A particle in a convex heptagon

The vertices are A(0, 0), B(3, 0), C(7, 4), D(7, 5), E(5, 6), F(3, 6) and G(0, 4). Bound the lowest eigenvalue λ of the continuum −∇² with hard walls.

Bounds are rounded outwards (lower ones down, upper ones up), and mean energies are rounded up. Gaps and errors come from the printed bounds.

Each side has a linear function d that vanishes on it, and a point's distance from it is d/|∇d|.

side | function | length | value at (3, 3) | length/distance
AB | d₁ = y | 3 | 3 | 1
BC | d₂ = y + 3 − x | 4√2 | 3 | 8/3
CD | d₃ = 7 − x | 1 | 4 | 1/4
DE | d₄ = 17 − x − 2y | √5 | 8 | 5/8
EF | d₅ = 6 − y | 2 | 3 | 2/3
FG | d₆ = 2x + 12 − 3y | √13 | 9 | 13/9
GA | d₇ = x | 4 | 3 | 4/3

The area is S = 30, the perimeter P = 21.498, and the last column adds up to Q = 7.9861. As 3d₂ + d₆ + d₇ = 21, the inradius is R ≤ 21/(3√2 + √13 + 1) ≤ 2.374. With j = 2.4048255… the first zero of J₀, the classical inequalities for convex regions give:

name | inequality | bound
Hersch | λ ≥ (π/2R)² | 0.4378
Makai | λ ≥ (πP/4S)² | 0.3167
Faber–Krahn | λ ≥ πj²/S | 0.6056
Pólya–Szegő | λ ≤ j²Q/2S | 0.7698
Pólya | λ ≤ (πP/2S)² | 1.268

Next, |∇ψ|² = (7/40)(∂xψ + 2∂yψ)² + (5/72)(3∂xψ − 2∂yψ)² + (1/45)(3∂xψ + ∂yψ)². The longest chords in these directions are 3×(1, 2) (between F and A), (7/5)×(3, −2) (between G and (21/5, 6/5)) and (7/3)×(3, 1) (between D and (0, 8/3)). On a chord t×v, the squared derivative along v costs at least π²/t², so λ ≥ π²(7/360 + 125/3528 + 1/245) ≥ 0.5818.

Barta's bound is the infimum of −∇²φ/φ for a positive φ. With φ = d₁^0.45 d₂^0.6 d₃^0.4 d₄^0.4 d₅^0.35 d₆^0.45 d₇^0.7 that ratio is

0.2475/d₁² + 0.48/d₂² + 0.24/d₃² + 1.2/d₄² + 0.2275/d₅² + 3.2175/d₆² + 0.21/d₇² − 0.54/(d₁d₂) + 0.72/(d₁d₄) + 0.315/(d₁d₅) + 1.215/(d₁d₆) − 0.48/(d₂d₃) + 0.48/(d₂d₄) + 0.42/(d₂d₅) + 2.7/(d₂d₆) + 0.84/(d₂d₇) − 0.32/(d₃d₄) + 0.72/(d₃d₆) + 0.56/(d₃d₇) − 0.56/(d₄d₅) − 1.44/(d₄d₆) + 0.56/(d₄d₇) − 0.945/(d₅d₆) − 1.26/(d₆d₇).

Exact Bernstein coefficients on 15 triangles show it to be at least 0.418. At (2.9, 3.4), where d = (3.4, 3.5, 4.1, 7.3, 2.6, 7.6, 2.9), it is 0.4193. This bound is below Faber–Krahn's.

Crouzeix–Raviart elements prove λ₂ ≥ 1.34, so Temple's bound is mean − variance/(1.34 − mean). The trial states are d₁d₂d₃d₄d₅d₆d₇ times a polynomial. The mean energy and variance below belong to the polynomial that is best for Temple, and Rayleigh's upper bound has its own.

degree | terms | mean | variance | Temple | Rayleigh | gap/Rayleigh | time
0 | 1 | 0.82274 | 0.241013 | 0.3567 | 0.82274 | 57% | 9 ms
1 | 3 | 0.76978 | 0.1978 | 0.4228 | 0.7563 | 44% | 10 ms
2 | 6 | 0.75962 | 0.15093 | 0.4995 | 0.7247 | 31% | 10 ms
4 | 15 | 0.7730 | 0.11431 | 0.5713 | 0.7098 | 20% | 20 ms
6 | 28 | 0.7769 | 0.09821 | 0.6024 | 0.7047 | 15% | 40 ms
8 | 45 | 0.7783 | 0.0872 | 0.6230 | 0.7030 | 11% | 60 ms

Lehmann–Goerisch with 786 quintic finite-element functions gives 0.7018787 ≤ λ ≤ 0.7018800. Measured from the latter, Temple's error at degree 8 is about 70 times Rayleigh's. At E, with 153.4°, ψ grows as r^1.17, but these polynomials as r².